Cluster expansion of a lattice gas on the pyrochlore lattice: how to share the energy among clusters

The infinite pyrochlore lattice has sites (0,0,0), (1,1,0), (1,0,1), (0,1,1), repeated with periods (2,2,0), (2,0,2) and (0,2,2), with metric R² = x² + y² + z². Each site has an occupation n = 0 or 1, and H = Σ V nᵢnⱼ + Σ W nᵢnⱼnₖ − Σ μ nᵢ, counting each pair once, with couplings labelled by symmetry class. W₁ acts on every image of the equilateral triangle (0,0,0), (1,1,0), (1,0,1) (2 per site). W₂ acts on every image of the triangle (−1,−1,0), (0,0,0), (1,0,1) (6 per site).

class | R² | example | pairs per site
1 | 2 | (0,0,0) to (1,1,0) | 3
2 | 6 | (0,0,0) to (2,−1,1) | 6

Bound the ground-state energy per site, E₀, for (V₁, V₂, W₁, W₂, μ) = (4, 4, −1, 1, 45), (8, 4, −4, 4, 85) and (6, 3, 1, 2, 15).

With spatial averages θ = ⟨n⟩, P = ⟨nᵢnⱼ⟩ and T = ⟨nᵢnⱼnₖ⟩, the energy per site is E = 3V₁P₁ + 6V₂P₂ + 2W₁T₁ + 6W₂T₂ − μθ. If a cluster's energy ε averages to E over its symmetry images, then E₀ ≥ min ε. Equal shares divide each coefficient by the number of such terms in the cluster. Optimized shares, from a linear program, move weight between terms that are congruent under the lattice's symmetries. Consistent marginals also allow differences of congruent products that are not in H, which average to zero too. Every bound is checked exactly on all states. The clusters need not be nested, and a site's letter also stands for its value.

sites | cluster | terms in θ, P₁, P₂, T₁, T₂ | states up to symmetry
7 | a (2,1,−1), b (1,2,−1), c (0,0,0), d (1,1,0), e (2,2,0), f (1,0,1), g (0,1,1) | 7, 12, 6, 8, 6 | 26
8 | a (2,1,−1), b (0,0,0), c (1,1,0), d (2,2,0), e (2,−1,1), f (1,0,1), g (0,1,1), k (2,0,2) | 8, 12, 8, 6, 8 | 84
12 | a (1,1,0), b (2,2,0), c (1,0,1), d (0,1,1), e (3,2,1), f (2,3,1), g (2,0,2), k (3,1,2), l (0,2,2), m (1,3,2), o (2,1,3), p (1,2,3) | 12, 18, 24, 4, 24 | 218
13 | a (0,−2,−2), b (−2,0,−2), c (0,−1,−1), d (−1,0,−1), e (−2,−2,0), f (−1,−1,0), g (0,0,0), k (1,1,0), l (2,2,0), m (1,0,1), o (0,1,1), p (2,0,2), r (0,2,2) | 13, 18, 18, 8, 18 | 860

The 7-site cluster can be checked by hand. The table below lists its states up to symmetry, with their sums of the terms in θ, P₁, P₂, T₁, T₂, and their energies.
For (4, 4, −1, 1, 45), equal shares for (θ, P₁, P₂, T₁, T₂) are (−45/7, 1, 4, −1/4, 1), which gives ε₁ ≥ −145/7. Adding −(48/35)(a + b + c + e + f + g) + (288/35)d + (23/10)(ab + ae + be + cf + cg + fg) − (23/10)(ad + bd + cd + de + df + dg) + (19/20)(abd + ade + bde + cdf + cdg + dfg) − (57/20)(abe + cfg), which averages to 0, gives ε₁′ ≥ −83/5.
For (8, 4, −4, 4, 85), equal shares are (−85/7, 2, 4, −1, 4), which gives ε₂ ≥ −284/7. Adding −(45/28)(a + b + c + e + f + g) + (135/14)d + (29/8)(ab + ae + be + cf + cg + fg) − (29/8)(ad + bd + cd + de + df + dg) + (3/2)(abd + ade + bde + cdf + cdg + dfg) − (9/2)(abe + cfg), which averages to 0, gives ε₂′ ≥ −143/4.
For (6, 3, 1, 2, 15), equal shares are (−15/7, 3/2, 3, 1/4, 2), which gives ε₃ ≥ −30/7. Adding (15/56)(a + b + c + e + f + g) − (45/28)d − (3/8)(ab + ae + be + cf + cg + fg) + (3/8)(ad + bd + cd + de + df + dg), which averages to 0, gives ε₃′ ≥ −15/4.

abcdefg | sums of its terms | 28ε₁ | 10ε₁′ | 7ε₂ | 8ε₂′ | 28ε₃ | 8ε₃′
0000000 | 0, 0, 0, 0, 0 | 0 | 0 | 0 | 0 | 0 | 0
0000001 | 1, 0, 0, 0, 0 | −180 | −78 | −85 | −110 | −60 | −15
0000011 | 2, 1, 0, 0, 0 | −332 | −123 | −156 | −175 | −78 | −21
0000101 | 2, 0, 1, 0, 0 | −248 | −116 | −142 | −188 | −36 | −6
0000111 | 3, 1, 2, 0, 0 | −288 | −121 | −185 | −221 | 30 | 12
0001000 | 1, 0, 0, 0, 0 | −180 | 18 | −85 | −20 | −60 | −30
0001001 | 2, 1, 0, 0, 0 | −332 | −73 | −156 | −143 | −78 | −30
0001011 | 3, 3, 0, 1, 0 | −463 | −124 | −220 | −217 | −47 | −19
0001101 | 3, 2, 1, 0, 1 | −344 | −114 | −171 | −202 | 44 | 10
0001111 | 4, 4, 2, 1, 2 | −335 | −115 | −179 | −212 | 215 | 61
0010011 | 3, 3, 0, 1, 0 | −463 | −166 | −220 | −239 | −47 | −16
0010100 | 2, 0, 0, 0, 0 | −360 | −156 | −170 | −220 | −120 | −30
0010101 | 3, 1, 1, 0, 0 | −400 | −161 | −213 | −253 | −54 | −12
0010111 | 4, 3, 2, 1, 0 | −419 | −164 | −249 | −285 | 61 | 17
0011011 | 4, 6, 0, 4, 0 | −580 | −166 | −284 | −286 | 40 | 5
0011100 | 3, 2, 0, 0, 0 | −484 | −164 | −227 | −266 | −96 | −30
0011101 | 4, 4, 1, 1, 1 | −475 | −165 | −235 | −276 | 75 | 21
0011111 | 5, 7, 2, 4, 2 | −452 | −157 | −243 | −281 | 302 | 85
0100111 | 4, 2, 3, 0, 0 | −328 | −126 | −228 | −254 | 96 | 30
0101111 | 5, 6, 3, 2, 3 | −326 | −116 | −187 | −222 | 386 | 112
0110110 | 4, 2, 2, 0, 0 | −440 | −166 | −256 | −286 | 12 | 6
0110111 | 5, 4, 4, 1, 0 | −347 | −129 | −264 | −286 | 211 | 59
0111110 | 5, 6, 2, 2, 2 | −466 | −166 | −243 | −286 | 246 | 72
0111111 | 6, 9, 4, 5, 4 | −303 | −108 | −195 | −227 | 613 | 176
1110111 | 6, 6, 6, 2, 0 | −254 | −92 | −272 | −286 | 410 | 112
1111111 | 7, 12, 6, 8, 6 | −140 | −50 | −147 | −168 | 980 | 280

For (4, 4, −1, 1, 45), take particles only where y ≡ 0 mod 2 (4-site cell, space group Imma). Its moments (θ, P₁, P₂, T₁, T₂) are (1/2, 1/6, 1/6, 0, 0), so E₀ ≤ −33/2. The table gives a lowest state of each cluster under equal shares, and its lower bounds. Gaps, in brackets, are relative to the ordering energy (a uniformly random configuration’s energy minus this one’s), −13 + 33/2 = 7/2. An entry “same” repeats the bound to its left.

sites | lowest state | equal | optimized | marginals
7 | 0011011 | −145/7 (120%) | −83/5 (2.9%) | same
8 | 10011001 | −41/2 (114%) | −17 (14%) | −83/5 (2.9%)
12 | 010101111010 | −209/12 (26%) | −33/2 | same
13 | 1100101010011 | −315/13 (221%) | −83/5 (2.9%) | same

So E₀ = −33/2. On 7 sites equal shares pick 0011011, which, averaged over the cluster's symmetries, gives ⟨d⟩ = 1 but ⟨a⟩ = 1/2, although these are congruent. On 8 sites optimized shares still allow 00110101 (1/7), 01010101 (2/7), 01011101 (2/7), 01100110 (1/7) and 11011011 (1/7), which give ⟨abg⟩ = 1/7 but ⟨abd⟩ = 3/14.

For (8, 4, −4, 4, 85), take vacancies only where x + y − z ≡ 2 mod 4 (4-site cell, space group R-3m). Its moments are (3/4, 1/2, 1/2, 1/4, 1/4), so E₀ ≤ −143/4. Gaps, in brackets, are relative to the ordering energy, −57/2 + 143/4 = 29/4.

sites | lowest state | equal | optimized | marginals
7 | 0011011 | −284/7 (67%) | −143/4 | same
8 | 11011011 | −183/4 (138%) | −36 (3.4%) | −143/4
12 | 010101111010 | −467/12 (44%) | −647/18 (2.7%) | −143/4
13 | 1100111110011 | −1879/39 (171%) | −143/4 | same

So E₀ = −143/4. On 8 sites optimized shares still allow 00110101 (1/7), 01010101 (2/7), 01011101 (2/7), 01100110 (1/7) and 11011011 (1/7), which give ⟨abcg⟩ = 0 but ⟨abcd⟩ = 1/14.

For (6, 3, 1, 2, 15), take particles only where x − y − z ≡ 2 mod 4 (4-site cell, space group R-3m). Its moments are (1/4, 0, 0, 0, 0), so E₀ ≤ −15/4. Gaps, in brackets, are relative to the ordering energy, 13/4 + 15/4 = 7. Consistent marginals gain nothing over optimized shares on these clusters.

sites | lowest state | equal | optimized
7 | 0010100 | −30/7 (7.7%) | −15/4
8 | 01010001 | −45/8 (27%) | −15/4
12 | 000101000010 | −15/4 | same
13 | 1100101010011 | −105/13 (62%) | −15/4

So E₀ = −15/4.

The linear programs for the two largest clusters took 0.08 s on 12 sites and 0.3 s on 13 sites.